Bounds from closed walks for the attractive Hubbard model on the strained honeycomb lattice at n = 1

Spin-½ electrons move on an infinite two-dimensional lattice with sites A and B in each cell. Each cell's bonds, with the far end's cell offset in brackets, are of two types:
  α (zigzag chains): B–A(1,0), B–A(0,1), with t = 1
  β (between chains): A–B, with t = 2
Each site has three bonds.

  H = −Σ_bonds t T_ij + Σ_sites U d_i,

with T_ij = Σ_σ (c†_iσ c_jσ + h.c.), n_i = n_i↑ + n_i↓ and d_i = n_i↑ n_i↓. Here U = −4. There is n = 1 electron per site, and e is the ground-state energy per site. What do closed walks prove about e and ⟨d⟩?

Bounds are rounded outwards (lower ones down, upper ones up). Gaps come from the printed bounds, as does the percentage after “at least”, which is rounded down.

The Langer–Mattis bound. The lattice is bipartite, with A on one side and B on the other, so averaging over particle–hole conjugation makes every ⟨n_iσ⟩ = ½. Then b_iσ = (2n_i,−σ − 1)c_iσ has {b, b†} = 1 and ⟨{c, b†}⟩ = 0, so c and b obey Pauli's principle as two orbitals would. Since d = (c†b + b†c)/4 + n_σ/2, H is quadratic in them apart from U/4 per site, and a level ε of the hopping matrix gives the block [[ε, −0.5], [−0.5, 0]] for each spin. Filling the negative levels gives
  e ≥ −1 − avg √(ε² + 1),
where avg is the mean over that matrix's spectrum. The Fermi sea in a staggered potential ±Δ, averaged over its sign, has ⟨d_i⟩ = ¼ + m_i², m_i being its staggered shift of ⟨n_i↑⟩. With |U|m² ≥ 2Δm − Δ²/|U|,
  e ≤ −1 + Δ²/4 − avg √(ε² + Δ²).

At wave vector k the levels solve ε² − 6 − 4 cos k₁ − 4 cos k₂ − 2 cos(k₁ − k₂) = 0. Let w count the walks of j steps to each site, weighted by the product of their t. Then Σw², averaged over the start, is M_2j = avg ε^2j.
  From A (and likewise B), by j:
    1: 2 on B; 1 on B(−1,0), B(0,−1). Σw² = 6.
    2: 6 on A; 2 on A(−1,0), A(0,−1), A(0,1), A(1,0); 1 on A(−1,1), A(1,−1). Σw² = 54.
    3: 16 on B; 11 on B(−1,0), B(0,−1); 4 on B(−1,−1), B(−1,1), B(0,1), B(1,−1), B(1,0); 2 on B(−2,0), B(0,−2); 1 on B(−2,1), B(1,−2). Σw² = 588.
    4: 54 on A; 28 on A(−1,0), A(0,−1), A(0,1), A(1,0); 20 on A(−1,1), A(1,−1); 8 on A(−1,−1), A(1,1); 4 on A(−2,0), A(−2,1), A(−1,2), A(0,−2), A(0,2), A(1,−2), A(2,−1), A(2,0); 1 on A(−2,2), A(2,−2). Σw² = 7110.
    5: 164 on B; 130 on B(−1,0), B(0,−1); 72 on 3 sites; 68 on B(0,1), B(1,0); 40 on B(−2,0), B(0,−2); 29 on B(−2,1), B(1,−2); 16 on B(1,1); 12 on 4 sites; 8 on B(0,2), B(2,0); 6 on B(−2,2), B(2,−2); 4 on 4 sites; 1 on B(−3,2), B(2,−3). Σw² = 91476.
    6: 588 on A; 372 on 4 sites; 303 on A(−1,1), A(1,−1); 168 on A(−1,−1), A(1,1); 102 on 4 sites; 96 on 4 sites; 42 on A(−2,2), A(2,−2); 24 on 4 sites; 12 on 4 sites; 8 on 4 sites; 6 on 4 sites; 1 on A(−3,3), A(3,−3). Σw² = 1224636.
So M_2 = 6, M_4 = 54, M_6 = 588, M_8 = 7110, M_10 = 91476 and M_12 = 1224636.

In x = ε², the square root has negative even derivatives and positive odd ones. So Gauss's quadrature overestimates its mean, and Radau's, with an extra node at x = 0, underestimates it.
  One Gauss node, at M_2: e ≥ −1 − √(6 + 1) ≥ −3.6458.
  One Radau node, at M_4/M_2 = 9 with weight M_2²/M_4 = 2/3, and Δ = 1.1: −1 + 0.3025 − (1/3) × 1.1 − (2/3)√(9 + 1.21) gives e ≤ −3.1943.
More nodes are zeros of the orthogonal polynomials P_(j+1) = εP_j − a_j P_(j−1), with a_j = 6, 3, 17/3, 161/51, 12315/2737, ≈3.8765. Numbers marked ≈ are rounded from exact fractions, which the later steps use. An equation with ≈ has rounded coefficients, and the nodes solve the exact one. Each sum is of weight × square root, and its bound is certified from unrounded values.
  Gauss, to M_6: 3x² − 44x + 102 = 0 at 2.88611 and 11.78055; 0.64991 × 1.97132 + 0.35009 × 3.57499 ≈ 2.53275, so e ≥ −3.5328.
  Radau, to M_8, Δ = 0.86: 17x² − 303x + 1061 = 0 at 4.78772 and 13.03581; 0.15174 × 0.86000 + 0.61320 × 2.35103 + 0.23506 × 3.71152 ≈ 2.44458, so e ≤ −3.2596.
  Gauss, to M_10: 161x³ − 3594x² + 20673x − 24630 = 0 at 1.60909, 6.86508 and 13.84881; 0.38534 × 1.61527 + 0.44852 × 2.80447 + 0.16614 × 3.85342 ≈ 2.52050, so e ≥ −3.5205.
  Radau, to M_12, Δ = 0.76: x³ − 26.2x² + 197.5x − 394.92 ≈ 0 at 3.17452, 8.66054 and 14.36445; 0.09296 × 0.76000 + 0.46734 × 1.93704 + 0.31551 × 3.03943 + 0.12419 × 3.86549 ≈ 2.41493, so e ≤ −3.2705.
Walks of 16 steps give −3.5180 ≤ e ≤ −3.2734, and of 24 steps give −3.5173 ≤ e ≤ −3.2748, and of 32 steps give −3.5173 ≤ e ≤ −3.2750, in <0.1 s. By Radau's rule the lower formula is at most −3.5172.

Anderson's bound instead spreads one cell of H − μN over equivalent terms of an operator h on the sites A01 B01 A02 B10 A11 B11, numbered from 1, and takes its lowest level over all particle numbers. Sites are named by position, so B10 is site B of cell (1,0). The best weights, at μ = −2, round to
  h = −0.97(T_23 + T_45)/2 − 1.03 T_25 − 2(T_12 + T_56)/2 − 1.38(d_1 + d_6)/2 − 6.67(d_2 + d_5)/2 + 0.05(d_3 + d_4)/2 + 0.69(n_1 + n_6)/2 + 3.34(n_2 + n_5)/2 − 0.03(n_3 + n_4)/2.
With 0, 1, 2, … electrons the lowest levels are about 0.00, −0.68, −2.14, −2.53, −3.224, −3.225, −3.232, −3.230, −3.233, −2.54, −2.15, −0.68, 0.00. The proved minimum gives e ≥ [−3.2330 − 2 × 2]/2 = −3.6165. A separate certificate, not shown, has less rounded coefficients, and its own minimum over all particle numbers gives −3.6162.
Below, U varies, and the best bounds' gap is relative to U/2 minus the upper bound.
U | Langer–Mattis | cluster | upper bound | gap
−1 | −2.5355 | −2.7101 | −2.5122 | 1.2%
−2 | −2.8366 | −2.9918 | −2.7626 | 4.2%
−4 | −3.5173 | −3.6162 | −3.2750 | 19%
−8 | −5.0927 | −5.0854 | −4.7173 | 51%
−16 | −8.6695 | −8.5909 | −8.3706 | 59%
The cluster is better at U = −8 and −16. At large |U| the two formulas tend to U/2 − 12/|U| and U/2 − 6/|U|.

At U = −4, a matrix-product state of bond dimension 120 on independent strips improves the upper bound to −3.4022, so at least 52% of the gap between the two 32-step bounds lies on the upper side. Thus −3.5173 ≤ e ≤ −3.4022. The lower bound comes from walks of 32 steps, by a separate certificate that is not shown. Since e is concave in U with slope ⟨d⟩, the chord to U = −1 gives ⟨d⟩ ≥ (−2.5355 + 3.4022)/3 ≥ 0.288, and that to U = −8 gives ⟨d⟩ ≤ (−3.4022 + 5.0854)/4 ≤ 0.421. Uncertified, the lower formula's slope is 0.362, and the best trial state has 0.346.